The magnetization curve of the spin-(1, ½, ½, 1) Heisenberg tetramerized chain

Each cell n ∈ ℤ has spins aₙ, bₙ, cₙ and dₙ of lengths 1, ½, ½ and 1 (ħ = 1), and

H = H₀ − h Sᶻ_total, with H₀ = Σₙ [aₙ·bₙ + bₙ·cₙ + cₙ·dₙ + 1.5 dₙ·aₙ₊₁].

Bound M, the ground state's Sᶻ per cell, for h ≥ 0.

Bounds on energies, M and h are rounded outwards (lower ones down, upper ones up). Widths come from the printed bounds.

Let e(h) be the ground-state energy per cell. At h = 3.6, the translates of

K = a₁·b₁ + b₁·c₁ + c₁·d₁ + 1.5 d₁·a₂ − 0.75 aᶻ₁ − 2.85 aᶻ₂ − 3.5 bᶻ₁ − 0.1 bᶻ₂ − 3.6 cᶻ₁ − 3.6 dᶻ₁

add up to H. The lowest sectors of K begin at −8.098 for total Sᶻ = 3/2 (35 states), −8.198 for 5/2 (18), −8.202 for 7/2 (6) and −8.05 for 9/2 (1). So e(3.6) ≥ −8.202.

Below, L ≤ e comes in the same way from clusters of up to nine spins, with optimized weights. These are separate certificates, which are not printed, and L(3.6) = −8.1831 improves on the bound from K. A matrix-product state with ⟨H₀⟩ ≤ ε and magnetization m (both rounded safely) gives e ≤ U = ε − hm, rounded up. Reversing all spins shows that M ≥ 0 for h > 0. A ground state at h is a trial state at h′, so (h′ − h)M ≤ U(h) − L(h′), and the best h′ on each side gives the last column. A cluster certificate proves M = 3 for h > 3.781.

h | ε | m | U | L | proved M
0 | −4.3034 | 0 | −4.3034 | −4.336 | within ±0.17
0.3 | −4.2815 | 0.0926 | −4.3092 | −4.353 | 0 to 0.30
0.6 | −4.2186 | 0.2327 | −4.3582 | −4.405 | 0.03 to 0.44
0.9 | −4.1022 | 0.387 | −4.4505 | −4.489 | 0.16 to 0.61
1.2 | −3.8977 | 0.5805 | −4.5943 | −4.633 | 0.35 to 0.80
1.5 | −3.3919 | 0.9459 | −4.8107 | −4.833 | 0.59 to 1.04
1.8 | −3.3106 | 1 | −5.1106 | −5.1198 | 0.92 to 1.07
2.1 | −3.3106 | 1 | −5.4106 | −5.429 | 0.96 to 1.38
2.4 | −1.9124 | 1.6217 | −5.8044 | −5.824 | 1.25 to 1.93
2.7 | −0.9819 | 2 | −6.3819 | −6.3834 | 1.85 to 2.01
3 | −0.98196 | 2 | −6.98196 | −6.98264 | 1.9952 to 2.0016
3.3 | −0.98196 | 2 | −7.58196 | −7.58243 | 1.9977 to 2.0038
3.6 | −0.9819 | 2 | −8.1819 | −8.1831 | 1.99 to 2.57
3.9 | 2.75 | 3 | −8.95 | −8.95 | 3

The trial states stay at m ≈ 1 (1/3 of saturation) from h = 1.8 to 2.1, but with U − L up to 0.0184 there, M is held only loosely. The trial state at h = 1.8 has, averaged over n, ⟨aᶻₙ⟩ = 0.179, ⟨bᶻₙ⟩ = 0.321, ⟨cᶻₙ⟩ = 0.321, ⟨dᶻₙ⟩ = 0.179, ⟨aₙ·bₙ⟩ = −0.458, ⟨bₙ·cₙ⟩ = −0.003, ⟨cₙ·dₙ⟩ = −0.458 and ⟨dₙ·aₙ₊₁⟩ = −1.595.

The trial energy −0.98196 − 2h exceeds L(2.7) by at most 0.00144 and L(3.6) by at most 0.00114, so 2 − 0.00144/(h − 2.7) ≤ M ≤ 2 + 0.00114/(3.6 − h) in between. For 2.925 ≤ h ≤ 3.375, this keeps M within 1.993 to 2.006, where 2 is 2/3 of saturation. The trial state at h = 3 has, averaged over n, ⟨aᶻₙ⟩ = 0.549, ⟨bᶻₙ⟩ = 0.451, ⟨cᶻₙ⟩ = 0.451, ⟨dᶻₙ⟩ = 0.549, ⟨aₙ·bₙ⟩ = 0.018, ⟨bₙ·cₙ⟩ = 0.183, ⟨cₙ·dₙ⟩ = 0.018 and ⟨dₙ·aₙ₊₁⟩ = −0.801.

At h = 3.3, the rows 3 and 3.6 give (−6.98264 + 7.58196)/0.3 ≤ M ≤ (−7.58196 + 8.1831)/0.3. That interval depends on the cluster (a run of sites in the order a₁, b₁, c₁, d₁, a₂, …) as follows. The row a₁…b₂ beats the −8.202 of K on the same cluster, because K has simple weights in place of the optimal ones.

best of up to three clusters of each length, by the sum of both L | L(3) | L(3.6) | M(3.3) | width, as a part of saturation | time
b₁…b₂ | −6.995 | −8.22 | 1.95 to 2.13 | 6.0% | 0.06 s
a₁…b₂ | −6.9861 | −8.1871 | 1.986 to 2.018 | 1.1% | 0.2 s
c₁…a₃ | −6.9861 | −8.1837 | 1.986 to 2.006 | 0.67% | 0.2 s
b₁…a₃ | −6.9839 | −8.1837 | 1.993 to 2.006 | 0.43% | 0.4 s
first table (up to 9 spins) | −6.98264 | −8.1831 | 1.9977 to 2.0038 | 0.20% | 1 s

The rounded table can't prove an exactly flat plateau, but it limits how wide one can be. A state of magnetization M has ⟨H₀⟩ ≥ L + hM for every row of the first table. To be a ground state it must lie at or below every trial energy, which is possible only between the fields listed here for chosen values of M.

M | ⟨H₀⟩ ≥ | lowest h | highest h
0 | −4.336 | 0 | (−4.2186 + 4.336)/0.2327 ≤ 0.51
1 | −3.3198 | (−3.3198 + 3.8977)/(1 − 0.5805) ≥ 1.37 | (−1.9124 + 3.3198)/(1.6217 − 1) ≤ 2.27
2 | −0.98243 | (−0.98243 + 1.9124)/(2 − 1.6217) ≥ 2.45 | (2.75 + 0.98243)/(3 − 2) ≤ 3.74